Is there a gap in a qutrit chain with the moves 01 ↔ 10 and 02 ↔ 20?

Each site of an infinite chain has the states |0⟩, |1⟩, |2⟩, and H = Σhᵢ, where hᵢ acts on 2 consecutive sites as P₁ + P₂ + P₃, with orthogonal projectors on
P₁: |01⟩ − 2|10⟩
P₂: |02⟩ − 3|20⟩
P₃: the span of |11⟩, |12⟩, |21⟩
Bound Δ, the infimum of the positive spectrum over all finite defects and domain walls between zero-energy states.

All bounds are rounded outwards (lower ones down, upper ones up). The percentage after “at least” comes from the printed bounds, and is rounded down.

The moves conserve the counts N(1) and N(2). Up to period 3, the repeating patterns on which no term acts are 0 and 2.

Upper bounds. H maps a finite defect in such patterns only to other shapes and positions of it, and any positive level among these is at least Δ (z is the Bloch phase per step, tried at ±1). A search of hundreds of defects for low levels gave these examples:
- …000 2 000… only hops, in steps of 1. On it 10H = 10 − 3z − 3z⁻¹. At z = 1 this is 2/5.
- …000 1 000… only hops, in steps of 1. On it 5H = 5 − 2z − 2z⁻¹. At z = 1 this is 1/5.

On 3 sites, h₁+h₂ splits the strings on which it acts into connected classes:
001 010 100: [[1,−2,0], [−2,5,−2], [0,−2,4]]/5, eigenvalues 0, 3/5, 7/5
002 020 200 (and 1 more with this spectrum): [[1,−3,0], [−3,10,−3], [0,−3,9]]/10, eigenvalues 0, 7/10, 13/10
011 101 110: [[6,−2,0], [−2,5,−2], [0,−2,9]]/5, eigenvalues 3/5, 7/5, 2
012 102 120: [[12,−4,0], [−4,9,−3], [0,−3,19]]/10, characteristic polynomial (x − 2)(50x² − 100x + 41), eigenvalues (10 − 3√2)/10, (10 + 3√2)/10, 2
021 201 210: [[11,−3,0], [−3,11,−4], [0,−4,18]]/10, characteristic polynomial (x − 2)(25x² − 50x + 23), eigenvalues (5 − √2)/5, (5 + √2)/5, 2
111 (and 4 more with this spectrum): 2
122 (and 1 more with this spectrum): 1

Lower bounds. Let εₘ be the least nonzero level of m consecutive terms with open ends. Terms more than 1 apart commute, so their products are ≥ 0, and ‖h‖ ≤ 1. Squaring the block and adding its translates, as Knabe did, then gives Δ ≥ (mεₘ − 1)/(m − 1). Gosset and Mozgunov's weights j(m + 1 − j) on the terms give (ε₇ − 1/12) at m = 7. A semidefinite program also finds a γ for which H² − γH splits into positive m-term pieces and positive distant products, so Δ ≥ γ.
m | largest matrix | εₘ ≥ | in the class of | Knabe | Gosset–Mozgunov | unknowns in the program | γ | seconds
2 | 3 | 0.5757 | 012 | 0.1514 | 0.1514 | 5 | 0.199999 | 0.04
3 | 6 | 0.4152 | 0012 | 0.1228 | 4/25 | – | not run | 0.02
4 | 10 | 0.3396 | 00012 | 0.119 | 0.166 | – | not run | 0.04
5 | 20 | 0.2980 | 000012 | 0.1225 | 0.169 | – | not run | 0.1
6 | 35 | 0.2728 | 0000012 | 0.127 | 0.171 | – | not run | 0.2
7 | 70 | 0.2562 | 00000012 | 0.132 | 0.172 | – | not run | 0.6

A short certificate, checked exactly, is M = {h₁,h₂} + ΣᵢΣ_P aᵢ(P) Pᵢ ≥ 0, where h = ΣP:
projector | a₁, a₂ | 1 − Σa
P₁ | 2/5, 2/5 | 1/5
P₂ | 1/2, 3/10 | 1/5
P₃ | 1/3, 7/15 | 1/5
The anticommutators have total weight 1 at distance 1, as in H², and farther terms commute and have products ≥ 0. So the translates of M add up to at most H² − (1/5)H, and Δ ≥ 1/5. On each class of connected states on which a term acts, M is
001 010 100: [[2,−6,4], [−6,18,−12], [4,−12,8]]/25, eigenvalues 0 (×2), 28/25
002 020 200 (and 1 more with this spectrum): [[3,−12,9], [−12,50,−42], [9,−42,45]]/100, characteristic polynomial x(5000x² − 4900x + 273), eigenvalues 0, 0.0593, 0.921
011 101 110: [[71,−48,12], [−48,54,−66], [12,−66,169]]/75, characteristic polynomial 5625x³ − 22050x² + 18155x − 234, eigenvalues 0.0131, 1.15, 2.75
012 102 120: [[284,−180,36], [−180,153,−189], [36,−189,721]]/300, eigenvalues 0.000864, 1.21, 2.65
021 201 210: [[215,−153,36], [−153,267,−276], [36,−276,676]]/300, eigenvalues 0.130, 0.957, 2.77
111 (and 4 more with this spectrum): 14/5
122: 1/3
221: 7/15

The certificate meets the last defect's level, so Δ = 1/5 exactly. The level ε₇ exceeds Δ by at least 28%.